One biased qubit and two modes with transverse and longitudinal coupling

With Pauli matrices X, Y, Z and untruncated oscillators a and b, in units of a's quantum,
H = 0.5X + a†a + b†b + 0.6X(a + a†) + 0.4Z(b + b†).
Bound the ground energy E from below, by sums of squares and by constraints on the ground state's moments.

Bounds are rounded outwards (lower ones down, upper ones up). Gaps and percentages come from the printed numbers, unless stated otherwise.

H is real and commutes with X(−1)^(b†b). A Ritz state with up to 8 quanta gives E ≤ −0.91459365, which is S ≈ 0.415 below the uncoupled level at −0.500. Dropping the squares A†A with A = 0.6X + a and A†A with A = 0.4Z + b leaves −0.52 + 0.5X, so E ≥ −1.0200, a gap of 0.25 S.

Any other squares A†A may be dropped too, if what remains acts on the qubit alone. Letting A combine a, a†, b, b† and qubit operators of the same symmetry gives −0.9469, closing 69% of that gap. Further terms in A, the best pair first, with the runners-up in brackets:
iYa and iYa†: −0.9221, 93% closed (in their place, the pair with iYb would reach about −0.9221 and that with Zb −0.9243).
Za and Za†: −0.9164, 98% closed (in their place, the pair with Xb would reach about −0.9193 and that with Zb −0.9208).
Xb and Xb†: −0.91510, 99.5% closed (in their place, the pair with iYb would reach about −0.91630 and that with Xa −0.91631).

Pruned and rounded, such a certificate is H = R + Σ Qᵢⱼvᵢ†vⱼ, with Q positive semidefinite and given by its lower triangle:
v = (iY, Z, b, b†, iYa, iYa†, Za, Za†),
Q = [0.147; 0.203, 0.643; 0.057, 0.267, 0.965; 0.057, 0.133, 0, 0.035; 0.046, 0.393, 0.037, 0.088, 0.539; 0.071, 0.172, 0.088, 0.037, 0.073, 0.052; −0.034, −0.278, −0.037, −0.042, −0.047, −0.073, 0.362; 0.069, 0.161, 0.042, 0.037, 0.073, 0.047, −0.073, 0.047].
Expanding reproduces H's terms with oscillators, for example:
Xa: −0.034 + 0.069 + 0.393 + 0.172 = 0.6
Zb: 0.267 + 0.133 = 0.4
a†a: 0.539 + 0.052 + 0.362 + 0.047 = 1
b†b: 0.965 + 0.035 = 1
a: 0.046 + 0.071 − 0.278 + 0.161 = 0
iYb: −0.057 + 0.057 = 0
a²: 0.073 − 0.073 = 0
Xa²: 0.073 − 0.073 = 0
Xa†a: −2·0.047 + 2·0.047 = 0
iYab: −0.088 + 0.088 = 0
What remains is R = −0.924, so E ≥ −0.924. This short version closes 91% of the first gap.

Allowing every A that is linear in the oscillators is the same as minimizing ⟨H⟩ over moments of degree 2 with all ⟨A†A⟩ ≥ 0, and gives −0.91510. An eigenstate also has ⟨[H, O]⟩ = 0, which that optimum violates. For example, with shares from unrounded bounds:
[H, Xa] = −0.6 − Xa + 0.8i(Yab + Yb†a) has the mean 0.0034. Imposed alone, it closes 1.9% of what is left.
[H, iYb] = 0.4X − iYb − Zb − 1.2(Zab + Za†b) + 0.8(Xb² + Xb†b) has the mean −9.5e-4. Imposed alone, it closes under 1% of what is left.
[H, Zb] = −0.4 − iYb − Zb − 1.2i(Yab + Ya†b) has the mean 5.6e-4. Imposed alone, it closes under 1% of what is left.
A ground state has ⟨O†[H, O]⟩ ≥ 0 as well, since O cannot lower its energy. The cases that limit the fourth moments are
O = a²: ⟨1.2Xa†²a + 2a†²a²⟩ ≤ 0.
O = ab: ⟨0.4Za†b†a + 0.6Xa†b†b + 2a†b†ab⟩ ≤ 0.
O = b²: ⟨0.8Zb†²b + 2b†²b²⟩ ≤ 0.

In the table O runs over the products whose commutator fits the degree, and ⟨Oᵢ†[H, Oⱼ]⟩ is a positive matrix.
constraints | moments | lower bound | gap/S | time
degree 2: squares | 17 | −0.91510 | 0.0012 | 9 ms
and [H, O] | 17 | −0.91502 | 0.0010 | 9 ms
and O†[H, O] | 17 | −0.91502 | 0.0010 | 10 ms
degree 4: squares alone | 75 | −0.91510 | 0.0012 | 30 ms
and O†[H, O] for O = a², ab, b² | 75 | −0.914613 | 4.7e-5 | 30 ms
and [H, O] | 75 | −0.914605 | 2.7e-5 | 30 ms
and O†[H, O] | 75 | −0.91459367 | 4.8e-8 | 40 ms
Squares of degree 4 alone gain nothing, as their quartic terms cannot cancel. The solver's residuals are bounded with the ground state's ‖aᵏψ‖ ≤ 0.6ᵏ and ‖bᵏψ‖ ≤ 0.4ᵏ, which follow from taking those powers for O. Maximizing ⟨H⟩ under the last row's constraints gives E ≤ −0.9145934 with no trial state.

With ⟨H⟩ held below the Ritz bound, the sixth row encloses these moments of the equal mixture of ground states:
moment | first row's optimum (uncertified) | proved
⟨X⟩ | −0.957 | [−0.9589, −0.9587]
⟨Xa⟩ | −0.566 | [−0.5654, −0.5653]
⟨Zb⟩ | −0.144 | [−0.1428, −0.1427]
⟨a²⟩ | 0.340 | [0.3391, 0.3392]
⟨a†a⟩ | 0.333 | [0.3334, 0.3336]
⟨b†b⟩ | 0.024 | [0.0238, 0.0240]